Periodic minorants for the fluxonium potential 0.125φ² − 10 cos φ

A Josephson junction shunted by an inductor, at zero flux, has H = 4n² + V in units of its charging energy, with V = 0.125φ² − 10 cos φ. Here n = −i d/dφ, and φ runs over the whole line. Bound the two lowest levels, E₀ and E₁.

Bounds, including those on π² and E₁ − E₀, are rounded outwards (lower ones down, upper ones up). Gaps come from the printed numbers.

Replacing the cosine by −10 leaves an oscillator of frequency √2, so E₀ ≥ −9.30 and E₁ ≥ −7.88. To do better, take a whole number M, put z = cos(φ/M), and keep the first J of the positive terms in φ² = M²[2(1 − z) + (1/3)(1 − z)² + (4/45)(1 − z)³ + …], for |φ| ≤ πM. Neumann cuts at ±πM only lower the levels, so in each parity the lesser of the inner level and the least V outside is a lower bound. With M = 4, V > 9.6 outside, as π² > 9.8, and J = 1 gives V ≥ −80z⁴ + 80z² − 4z − 6 inside. The inner problem's lowest even and odd states ψ have the sign of a factor G, so μₜ = ∫zᵗGψ dφ are moments of a positive measure (Handy and Bessis). Write (H − E)Gh(z) = GR, with primes for d/dz. Then ∫GRψ dφ = 0 is their recursion.
For E₀, with G = 1 and μ₀ = 1:
  R = (0.25z² − 0.25)h″ + 0.25zh′ + (−80z⁴ + 80z² − 4z − 6 − E)h
  −80μₜ₊₄ + 80μₜ₊₂ − 4μₜ₊₁ + [0.25(t² − 24) − E]μₜ − 0.25t(t − 1)μₜ₋₂ = 0
  μ₄ = (−6 − E − 4μ₁ + 80μ₂)/80
  μ₅ = (−23μ₁ − 4Eμ₁ − 16μ₂ + 320μ₃)/320
  μ₆ = (−13 − 2E − 8μ₁ + 150μ₂ − 2Eμ₂ − 8μ₃)/160
At E = −6.3,
  h = z⁶ − 2z⁵ + 0.3z⁴ + 1.4z³ − 0.33z² − 0.656z + 0.2916
  h′ = 6z⁵ − 10z⁴ + 1.2z³ + 4.2z² − 0.66z − 0.656
  h″ = 30z⁴ − 40z³ + 3.6z² + 8.4z − 0.66
  R = −80z¹⁰ + 160z⁹ + 56z⁸ − 276z⁷ + 67.7z⁶ + 150.18z⁵ − 61.538z⁴ − 37.59z³ + 24.623z² − 3.6272z + 0.25248
R is positive for −1 < z < 1, with minimum 2.4×10⁻⁴ at z ≈ 0.933. As h > 0 too, the local energy E + R/h exceeds E, and E₀ > −6.3 (Barta).
For E₁, with G = sin(φ/8) and μ₀ = 1:
  R = (0.25z² − 0.25)h″ + (0.5z + 0.25)h′ + (−80z⁴ + 80z² − 4z − 5.9375 − E)h
  −80μₜ₊₄ + 80μₜ₊₂ − 4μₜ₊₁ + [0.0625(4t² + 4t − 95) − E]μₜ + 0.25tμₜ₋₁ − 0.25t(t − 1)μₜ₋₂ = 0
  μ₄ = (−95 − 16E − 64μ₁ + 1280μ₂)/1280
  μ₅ = (4 − 87μ₁ − 16Eμ₁ − 64μ₂ + 1280μ₃)/1280
  μ₆ = (−103 − 16E − 56μ₁ + 1209μ₂ − 16Eμ₂ − 64μ₃)/1280
At E = −2.3,
  h = z⁸ − 0.5z⁷ − 1.4z⁶ + 0.5z⁵ + 0.8z⁴ − 0.18z³ − 0.21z² + 0.026z + 0.0301
  h′ = 8z⁷ − 3.5z⁶ − 8.4z⁵ + 2.5z⁴ + 3.2z³ − 0.54z² − 0.42z + 0.026
  h″ = 56z⁶ − 21z⁵ − 42z⁴ + 10z³ + 9.6z² − 1.08z − 0.42
  R = −80z¹² + 40z¹¹ + 192z¹⁰ − 84z⁹ − 159.6375z⁸ + 56.81875z⁷ + 54.3175z⁶ − 14.59875z⁵ − 6.273z⁴ + 1.33475z³ + 0.217875z² − 0.036975z + 0.00201125
R is positive for −1 < z < 1, with minimum 5.5×10⁻⁴ at z ≈ −0.287. Also h > 0, so E₁ > −2.3.

The table has the best bounds found for other M and J too, each with an exactly checked h. Diagonalization guides the choice of M, E and the highest moment, and the times leave out the lower orders run first. The gap is from E₀'s lower bound to its best upper bound, which is given below, relative to E₁ − E₀ ≈ 4.78.

M | J | highest moment in either parity | E₀ ≥ | E₁ ≥ | gap | seconds
4 | 1 | 32 | −5.73209 | −1.87 | 1.1×10⁻⁴ | 0.8
4 | 2 | 32 | −5.731571 | −1.23 | 2.6×10⁻⁶ | 0.8
5 | 1 | 40 | −5.73190 | −1.56 | 7.1×10⁻⁵ | 1
5 | 3 | 40 | −5.73155867 | −0.984 | 3.8×10⁻⁸ | 2
6 | 4 | 40 | −5.73155942 | −0.9564 | 1.9×10⁻⁷ | 2
7 | 7 | 56 | −5.73155870 | −0.9542177 | 4.4×10⁻⁸ | 8

For M = 5 and J = 3 the potential is (−11520z⁵ + 14380z³ + 135z² − 4260z + 545)/72. Moments up to z⁸, z¹², z¹⁶, z²⁰, z²⁴, z³² and z⁴⁰ give E₀ ≥ −7.5, −6.15, −5.806, −5.7416, −5.7327, −5.7315647 and −5.73155867.

From above, a Gaussian of variance v, and φ times it, have the energies
  1/v + 0.125v − 10 exp(−0.5v)
  3/v + 0.375v − 10(1 − v) exp(−0.5v)

oscillator states of each parity | v | E₀ ≤ | E₁ ≤
1 | 0.6 | −5.666 | 2.27
4 | 0.6 | −5.731472 | 2.20
12 | 0.8 | −5.73155849 | −0.95343
45 | 1 | −5.73155849 | −0.9542137

So the best bounds put the transition energy E₁ − E₀ in [4.77734079, 4.77734497].